Linear He₃⁵⁺ along a magnetic field of 2.4e8 T

Nuclei of charges 2, 2 and 2 are fixed on the z axis at −0.5, 0 and 0.5, at distances r₁, r₂ and r₃ from the electron. In atomic units the nonrelativistic electron has H = ½(p + A)² − 500 − 2/r₁ − 2/r₂ − 2/r₃, with A = 500(−y, x, 0), so B = 1000, and the lowest Landau level is at 0. In the 3D continuum, enclose E, the lowest level with L_z = −2.

Bounds, including those on constants and percentages, are rounded outwards (lower ones down, upper ones up), as are the least and greatest depths. Gaps and percentages come from the printed numbers.

A share 0.051 of p²/2 holds the united charge's level n = 3 at −2/0.051, and lowers the Landau level by 1500(1 − √0.949) ≈ 38.75, so E ≥ −78.0.

The Landau level n costs 1000n. Let Vₙ(z) be the attraction's element between levels 0 and n. A unit charge at the origin has V₀ = √500·[(3 − 4ζ² + 4ζ⁴)g + 6ζ − 4ζ³]/8, with ζ = √500·|z| and g = √π exp(ζ²) erfc ζ. That peaks at (3/8)√(500π) ≤ 14.87, where (Vₙ/V₀)² = 1/12, 3/128 and 5/512 for n = 1, 2, 3, and falls as 1/|z| − 0.003/|z|³. On n ≥ 1, a computed matrix norm gives 1/r ≤ 0.53n√B, so the attraction uses at most 6·0.53/√1000 ≤ 0.11 of those levels' cost. Completing the square on them puts E between the lowest levels of the 1D wells V₀ (of all the nuclei) and
  W = V₀ + Y/0.89,  Y = Σ Vₙχₙ over all n ≥ 1.
Freezing z gives χₙ = Vₙ/(1000n), and Schur's test allows the smoothed χₙ = (1000n + ½p_z²)⁻¹Vₙ. The table's Y is summed from unrounded Vₙ.
z | axial attraction | V₀ | V₁ | V₂ | frozen Y | smoothed Y
0 | ∞ | 37.6 | 8.63 | 4.6 | 0.090 | 0.073
0.25 | 18.7 | 17.9 | 0.380 | 0.021 | 1.4e-4 | 1.6e-4
0.5 | ∞ | 35.7 | 8.61 | 4.6 | 0.090 | 0.073
0.52 | 106 | 33.8 | 7.29 | 3.5 | 0.061 | 0.054
0.54 | 55.6 | 30.3 | 5.13 | 2.0 | 0.029 | 0.029
0.58 | 30.3 | 23.7 | 2.30 | 0.58 | 0.0055 | 0.0064
0.66 | 17.3 | 16.0 | 0.590 | 0.066 | 3.5e-4 | 4.1e-4
0.9 | 8.65 | 8.55 | 0.0563 | 0.0013 | 3.2e-6 | 3.3e-6
2.1 | 2.97 | 2.97 | 0.00141 | 1.9e-6 | 2.0e-9 | 2.0e-9

The nodes of u″ = −q²u, q² = 2(depth + ε), count the levels below ε. Take ε = −25.6 with the frozen W's greatest depth in each step, and ε = −20.4 with V₀'s least. Start from u′(0) = 0, by symmetry, and carry q and u′/u unrounded.
z | greatest | q | final u′/u | least | q | final u′/u
0 to 0.04 | 37.8 | 4.94 | −0.989 | 32.6 | 4.94 | −0.989
0.04 to 0.07 | 32.8 | 3.79 | −1.47 | 27.8 | 3.85 | −1.48
0.07 to 0.1 | 28 | 2.19 | −1.68 | 24.2 | 2.76 | −1.79
0.1 to 0.15 | 24.3 | 1.61i | −1.70 | 20.5 | 0.447 | −1.97
0.15 to 0.27 | 20.6 | 3.16i | −0.686 | 17.9 | 2.24i | −1.80
0.27 to 0.38 | 21.6 | 2.83i | 0.180 | 17.9 | 2.24i | −1.57
0.38 to 0.44 | 28 | 2.19 | −0.108 | 21.5 | 1.48 | −1.88
0.44 to 0.49 | 35.4 | 4.43 | −1.11 | 27.9 | 3.87 | −2.92
0.49 to 0.56 | 35.8 | 4.52 | −2.81 | 26.7 | 3.55 | −4.83
0.56 to 0.64 | 26.8 | 1.55 | −3.89 | 17.4 | 2.45i | −7.03
Beyond 0.64 the depths 17.5 and 0 add a node if u′/u < −4.02 and −6.39. With 0 and 1 nodes in z > 0, −25.6 ≤ E ≤ −20.4.

With fine steps, and χ₁ to χ_N smoothed and used in the trial f(z)(|0⟩ + Σχₙ|n⟩):
N | lower | upper | gap/binding | seconds
0 | −22.938 | −22.918 | 0.087% | 0.6
1 | −22.9359 | −22.9306 | 0.023% | 0.6
3 | −22.9357 | −22.9322 | 0.015% | 0.7
10 | −22.9357 | −22.9324 | 0.014% | 0.6
40 | −22.9357 | −22.9324 | 0.014% | 0.6
Relative gaps use the electron's binding energy at the best upper bound, 22.9324, or about 624 eV. The adiabatic approximation, which keeps V₀ alone, has its level between −22.9195 and −22.9184. So the fine steps account for a gap of at most 0.0048%, and that approximation misses between 0.056% and 0.076% of the binding. The binding energy is overstated 3.4 times by the shared kinetic energy.

The adiabatic state has ⟨V₀⟩ ≈ 24.7 and √⟨z²⟩ ≈ 0.317 (uncertified), and rms distance from the axis √(6/1000) ≈ 0.0775.

At spacing R the nuclei repel with 10/R:
R | E from | to | total from | to
0.125 | −40.893 | −40.880 | 39.107 | 39.120
0.25 | −32.257 | −32.251 | 7.743 | 7.749
0.375 | −26.633 | −26.628 | 0.033 | 0.039
0.5 | −22.936 | −22.932 | −2.936 | −2.932
0.75 | −18.666 | −18.662 | −5.333 | −5.328
1 | −16.546 | −16.542 | −6.546 | −6.542
2 | −14.136 | −14.132 | −9.136 | −9.132
These points don't bracket a minimum. A lone He⁺ with L_z = −2 has its lowest level between −12.115 and −12.113, below every total here.